Free energy of an eight-vertex model on the square lattice

Each edge of the infinite square lattice is empty (0) or carries a bond (1). A vertex has Boltzmann weight 2 with no bond, two bonds in line or two bonds at a right angle; 1 with four bonds; and is otherwise forbidden. Bound κ = lim Z^(1/N), where Z sums these weights on a rectangle of N vertices, with the outgoing edges free. The free energy per vertex is −kT ln κ.

Bounds are rounded outwards (lower ones down, upper ones up). Gaps and percentages come from the printed numbers.

Let λₙ and μₙ be the growth factors of Z per row on an open strip and on a cylinder, with rows of n vertices. Building Z column by column instead uses a matrix S that is symmetric, because the weights are mirror symmetric. Rayleigh's principle for S, with half of a strip as trial vector, gives κ^(n−m) ≥ λₙ/λₘ for even m < n, and tr Sⁿ gives κⁿ ≤ μₙ for even n (Calkin–Wilf).

Each growth factor is the top eigenvalue of a transfer matrix T, in which a row stands for the n edges that lead to the next. Rows equivalent under spatial symmetry form one class. Entry (i, j) sums the weights of all rows of class j that can follow one of class i. Rows that are forbidden, or that nothing can follow, are left out.

With no vertices a row is one free edge, so λ₀ = 2.
Strip of 1, on 0, 1: T = [4 4; 4 3], so λ₁ = (7 + √65)/2 ≈ 7.5311.
Strip of 2, on 00, 01, 11: T = [8 16 8; 8 14 6; 8 12 5] has the characteristic factor x³ − 27x² − 42x + 16, so λ₂ ≈ 28.456.
Cylinder of 2, joined both ways round, on 00, 01, 11: T = [8 0 8; 0 14 0; 8 0 5] has the characteristic factor x² − 13x − 24, so μ₂ = (13 + √265)/2 ≈ 14.639.
Strip of 3, on 000, 001, 010, 011, 101, 111: T = [16 32 16 32 16 16; 16 28 16 28 12 12; 16 32 12 24 16 12; 16 28 12 22 12 10; 16 24 16 24 10 8; 16 24 12 20 8 9] maps (58, 51, 51, 46, 45, 41) to (6224, 5492, 5488, 4930, 4850, 4413), so 4930/46 ≤ λ₃ ≤ 4850/45. Numerically, λ₃ ≈ 107.50.
Cylinder of 3, on 000, 001, 011, 111: T = [16 0 48 0; 0 44 0 12; 16 0 34 0; 0 36 0 9] has the characteristic factor x² − 50x − 224, so μ₃ = 25 + √849 ≈ 54.138.
Strip of 4, on 0000, 0001, 0010, 0011, 0101, 0110, 0111, 1001, 1011, 1111: T = [32 64 64 64 64 32 64 32 64 32; 32 56 64 56 56 32 56 24 48 24; 32 64 56 56 56 24 48 32 56 24; 32 56 56 52 48 24 44 24 44 20; 32 56 56 48 52 24 40 24 44 16; 32 64 48 48 48 20 40 32 48 20; 32 56 48 44 40 20 38 24 36 18; 32 48 64 48 48 32 48 20 32 20; 32 48 56 44 44 24 36 16 38 12; 32 48 48 40 32 20 36 20 24 17] maps (44, 39, 39, 35, 34, 35, 31, 34, 31, 28) to (17888, 15784, 15776, 14172, 13932, 14164, 12678, 13928, 12514, 11356), so 12514/31 ≤ λ₄ ≤ 13932/34. Numerically, λ₄ ≈ 406.12.
Cylinder of 4, on 0000, 0001, 0011, 0101, 0111, 1111: T = [32 0 128 64 0 32; 0 120 0 0 104 0; 32 0 100 48 0 20; 32 0 96 52 0 16; 0 104 0 0 74 0; 32 0 80 32 0 17] has the characteristic factor x⁴ − 201x³ − 696x² + 22704x − 22016, so μ₄ ≈ 203.87.

Each eigenvalue lies between a Rayleigh quotient and the largest ratio (Tv)ᵢ/vᵢ of a positive vector (Collatz–Wielandt), and what follows uses those enclosures unrounded, or the exact values. The table takes the best m, and gives the least gap so far in ln κ over the estimated entropy, Δ ≈ 0.672 per vertex.
n | m | κ ≥ | κ ≤ | gap/Δ | time
1 | 0 | 3.7655 | – | – | <0.01 s
2 | 0 | 3.7720 | 3.8262 | 2.1% | <0.01 s
3 | 2 | 3.7777 | – | 1.9% | <0.01 s
4 | 2 | 3.77780 | 3.77867 | 0.034% | <0.01 s
5 | 4 | 3.77782 | – | 0.033% | <0.01 s
6 | 4 | 3.777825 | 3.777850 | 0.00098% | <0.01 s
7 | 6 | 3.777825 | – | 0.00098% | <0.01 s
8 | 6 | 3.77782513 | 3.77782597 | 3.3×10⁻⁵% | <0.01 s
9 | 8 | 3.77782513 | – | 3.3×10⁻⁵% | <0.01 s
10 | 8 | 3.777825138 | 3.777825170 | 1.3×10⁻⁶% | <0.01 s

Parity matters here: λ₂/λ₁ = 3.77848 exceeds κ. In ln κ, the row n = 4 lies 0.00099% of Δ below the best lower bound and 0.033% above the best upper one, whereas the naive λ₄^(1/4) = 4.489 lies 26% above the upper.

Altogether 1.3291484837 ≤ ln κ ≤ 1.3291484923. Averaging each vertex weight independently, like Pauling, gives κ ≈ 4 × 15/16 = 3.7500, whose logarithm lies 1.1% of Δ below the lower bound.